Bottom of the lowest band, from local energies, in a centred rectangular lattice with plane group c2mm

A particle in the infinite continuum has H = −∇² + V, where

V = C₁ + 1.5 C₂
C₁ = cos x cos y
C₂ = cos 2x

The coordinates are the phases bᵢ·r of the conventional cell's reciprocal basis, so ∇² = ∂x² + 2∂y², with energies in units of ħ²b₁²/2m. Reciprocal vectors G = (h, j) have integer entries with h + j even, and |G|² = h² + 2j². Bound the least energy E₀, which is measured from V's mean.

Bounds are rounded outwards (lower ones down, upper ones up). Percentages come from the printed numbers.

Term by term V ≥ −(1×1 + 1.5×1) = −2.5, and subdividing the cell proves V ≥ v = −1.59. To improve on E₀ ≥ −1.59, write H = (∇ + ∇S)†·(∇ + ∇S) + ε, with S real and periodic. Here ε = V + ∇²S − |∇S|² is the local energy of exp(−S). The first term is nonnegative and annihilates exp(−S), so min ε ≤ E₀ ≤ max ε (Barta).

Build S from C₁ and C₂. Each symmetrized wave C below has −∇²C = tC, so its coefficient in ∇Cᵢ·∇Cⱼ is that in CᵢCⱼ times (tᵢ + tⱼ − t)/2.

wave | t | size at most
C₁ | 3 | 1
C₂ | 4 | 1
C₃ = cos 2y | 8 | 1
C₄ = cos 3x cos y | 11 | 1
C₅ = cos 2x cos 2y | 12 | 1
C₆ = cos 4x | 16 | 1

C₁² = 1/4 + (1/4) C₂ + (1/4) C₃ + (1/4) C₅, so |∇C₁|² = 3/4 + (1/4) C₂ − (1/4) C₃ − (3/4) C₅
C₁C₂ = (1/2) C₁ + (1/2) C₄, so ∇C₁·∇C₂ = C₁ − C₄
C₂² = 1/2 + (1/2) C₆, so |∇C₂|² = 2 − 2 C₆

For S = s₁C₁ + s₂C₂, ε has mean −0.75 s₁² − 2 s₂², and its terms include C₁ times 1 − 3 s₁ − 2 s₁s₂ and C₂ times 1.5 − 4 s₂ − 0.25 s₁².

The coefficients 1/3 and 0.375 would make ∇²S cancel V. Tuned for a term-by-term estimate, S = 0.27 C₁ + 0.37 C₂ gives
ε = −0.328475 − 0.0098 C₁ + 0.001775 C₂ + 0.018225 C₃ + 0.1998 C₄ + 0.054675 C₅ + 0.2738 C₆.
The waves add up to at most 0.5581 in size, so E₀ ≥ −0.887.

Tuned for the true minimum, S = 0.21 C₁ + 0.29 C₂ gives
ε = −0.201275 + 0.2482 C₁ + 0.328975 C₂ + 0.011025 C₃ + 0.1218 C₄ + 0.033075 C₅ + 0.1682 C₆.
Subdivision proves −0.469 ≤ ε ≤ 0.72 everywhere.

Since min ε is concave in S, it can be maximized numerically, and then proved by subdivision. The listed waves join S in order of their terms' sizes in the last ε above. The shortfall is measured from the upper end of −0.30787481 ≤ E₀ ≤ −0.30787480, which Ritz's method and a Schur complement give in 510 fully symmetric functions (the ground state is positive, so it has that symmetry).

waves in S | rounded coefficients of C₁, C₂ | E₀ ≥ | relative shortfall | time
C₁ and C₂ | 0.21, 0.29 | −0.467 | 52% | 16 ms
+ C₄, C₆ | 0.24, 0.34 | −0.355 | 15% | 46 ms
+ C₃, C₅ | 0.24, 0.34 | −0.338 | 9.8% | 64 ms
+ 6 more from the previous row's ε | 0.26, 0.36 | −0.3098 | 0.63% | 0.1 s
+ 12 more from the previous row's ε | 0.26, 0.36 | −0.307943 | 0.022% | 0.97 s
+ 24 more from the previous row's ε | 0.26, 0.36 | −0.30787531 | 0.00017% | 3.3 s

Add one wave to C₁ and C₂ and optimize again. C₃ with a rounded coefficient of −0.0012 gives E₀ ≥ −0.460 (removing 4.4% of the shortfall), C₅ with 0.0029 gives −0.458 (5.7%) and C₆ with 0.0095 gives −0.393 (47%). C₄ removes little or nothing.

Second-order perturbation theory gives −1²×(1/4)/3 − 1.5²×(1/2)/4 ≈ −0.3646, which is provably too low, by about 18% of |E₀|.